Bounds on the spread of a π₂ hole in 4-aminophenol

4-Aminophenol, C₆H₇NO, is the planar ring C(OH)–CH–CH–C(NH₂)–CH–CH, numbered 1 to 6 in that order, with O7 on C1 and N8 on C4. The ring atoms lie on a circle in the yz plane, with z pointing from its centre to C1 and numbers increasing from +z towards +y, and outside bonds are radial (120° angles within substituents, O–H turned towards the next ring atom). It has C1–C2 = 1.41, C2–C3 = 1.40, C3–C4 = 1.41, C4–C5 = 1.41, C5–C6 = 1.40, C6–C1 = 1.39, C1–O7 = 1.36, C4–N8 = 1.39, O–H = 0.97, C–H = 1.09 and N–H = 1.01 Å. Ĥ is the Coulomb Hamiltonian of 10 π electrons (48 more are frozen) in 8 orbitals: π₁² π₂² π₃² π₄² π₅² of Hartree–Fock (RHF) in cc-pVDZ, and the 3 virtual π combinations closest to the STO-3G space. Its rounded integrals define a finite-basis problem, not the continuum one. Energies are in eV, with totals counted from E(RHF) = −360.609 Eh. The Fock levels are π₁ −15.59 (59% on O7), π₂ −13.96 (34% on N8), π₃ −11.32 (39% on N8), π₄ −9.10, π₅ −7.09, π₆ 6.52 (28% on C2), π₇ 7.40 (34% on C4) and π₈ 12.96 (19% on C4). Percentages are uncertified weights of orbitals on atoms and, below, of vectors in excitations i → a of the RHF determinant (only the largest are listed).

ψ is the lowest of 1176 ¹A′ states (in Cs). An electron is suddenly removed from π₂. Bound the probability F(t) that the ion is left less than t above ψ, from k Lanczos steps on the normalized hole state. Their diagonal and off-diagonal elements a_k and b_k are fixed by its first 2k energy moments (ψ comes from an untimed, verified diagonalization). Bounds are rounded outwards. Widths are taken from the printed bounds; other table entries, intermediate steps and diagnostics use unrounded values.

The π₂ spin orbital has occupation 0.9924, and its hole spreads over 2352 ²A″ states with mean a₁ = 14.067, against Koopmans' 13.96. The variance, b₁² = 3.407², is 17% π₃ π₅ → π₇, 16% π₂ π₅ → π₇ and 9.6% π₄ π₅ → π₆. By Cantelli, F(10) ≤ 3.407²/(3.407² + 4.067²) ≈ 0.413 and F(22) ≥ 7.933²/(3.407² + 7.933²) ≈ 0.844.

With a₂ = 25.124 and b₂ = 7.595, the orthonormal polynomials at t = 16 are p₁ = 1.933/3.407 = 0.5674 and p₂ = (−9.124×0.5674 − 3.407)/7.595 = −1.1302. So a line at 16 can hold at most 1/(1 + 0.5674² + 1.1302²) ≈ 0.385. It does so when the Lanczos matrix is extended to 3×3 with the diagonal element 16 − 7.595×0.5674/(−1.1302) ≈ 19.8, which gives the rounded weights 0.5882 at 12, 0.3848 at 16 and 0.0270 at 31. By the Chebyshev–Markov–Stieltjes inequalities, its weight below t, without and with that line, encloses the true one: F(16) is in [0.588, 0.974]. No gap is needed.

The chain goes on with (a, b) = (31.7, 10.4), (32.5, 14.4), …, and 32 steps take 140 ms. The table bounds F(t), and its last row the most that any cell of a fine partition of the energy axis can hold:
t | k = 1 | k = 2 | k = 4 | k = 8 | k = 16 | k = 32
10 | [0, 0.413] | [0, 0.163] | [0, 0.036] | [0, 0.025] | [0.001, 0.003] | [0.001, 0.002]
12 | [0, 0.732] | [0, 0.579] | [0, 0.402] | [0, 0.324] | [0.001, 0.098] | [0.002, 0.009]
13 | [0, 0.911] | [0, 0.909] | [0.022, 0.880] | [0.054, 0.862] | [0.334, 0.796] | [0.579, 0.719]
14 | [0, 1] | [0.111, 0.962] | [0.428, 0.908] | [0.543, 0.885] | [0.657, 0.849] | [0.700, 0.820]
15 | [0.069, 1] | [0.392, 0.969] | [0.636, 0.924] | [0.709, 0.900] | [0.748, 0.879] | [0.789, 0.859]
16 | [0.243, 1] | [0.588, 0.974] | [0.723, 0.939] | [0.770, 0.916] | [0.800, 0.900] | [0.832, 0.878]
18 | [0.571, 1] | [0.766, 0.981] | [0.800, 0.967] | [0.825, 0.952] | [0.859, 0.929] | [0.877, 0.916]
22 | [0.844, 1] | [0.876, 0.996] | [0.893, 0.991] | [0.911, 0.984] | [0.925, 0.977] | [0.940, 0.970]
any one line | ≤ 1 | ≤ 0.95 | ≤ 0.87 | ≤ 0.84 | ≤ 0.74 | ≤ 0.66

Diagonalization (uncertified) finds the main lines 0.60 at 12.52 (56% π₂ hole), 0.12 at 13.11 (60% π₅² → π₇), 0.099 at 14.20 (61% π₁ hole) and 0.035 at 15.54 (39% π₄ π₅ → π₆). The widest interval left, at t = 13, is 0.11 eV from the line at 13.11. By k = 32, at least 34% of the π₂ hole is provably outside its strongest line.

For each hole, the same bounds on F at a window's two ends bound the weight in it:
hole | occupation | a₁ | b₁ | k | heaviest Ritz line | window | weight in it
π₁ | 0.995 | 15.66 | 3.58 | 32 | 0.672 at 14.22 | 12 to 16 | [0.710, 0.858]
π₂ | 0.992 | 14.07 | 3.41 | 32 | 0.588 at 12.51 | 11 to 15 | [0.787, 0.857]
π₃ | 0.990 | 11.48 | 3.37 | 32 | 0.841 at 10.33 | 8 to 12 | [0.840, 0.844]
π₄ | 0.963 | 9.80 | 3.12 | 32 | 0.913 at 8.90 | 7 to 11 | [0.912, 0.913]
π₅ | 0.967 | 7.67 | 3.24 | 32 | 0.953 at 7.01 | 5 to 9 | [0.953, 0.954]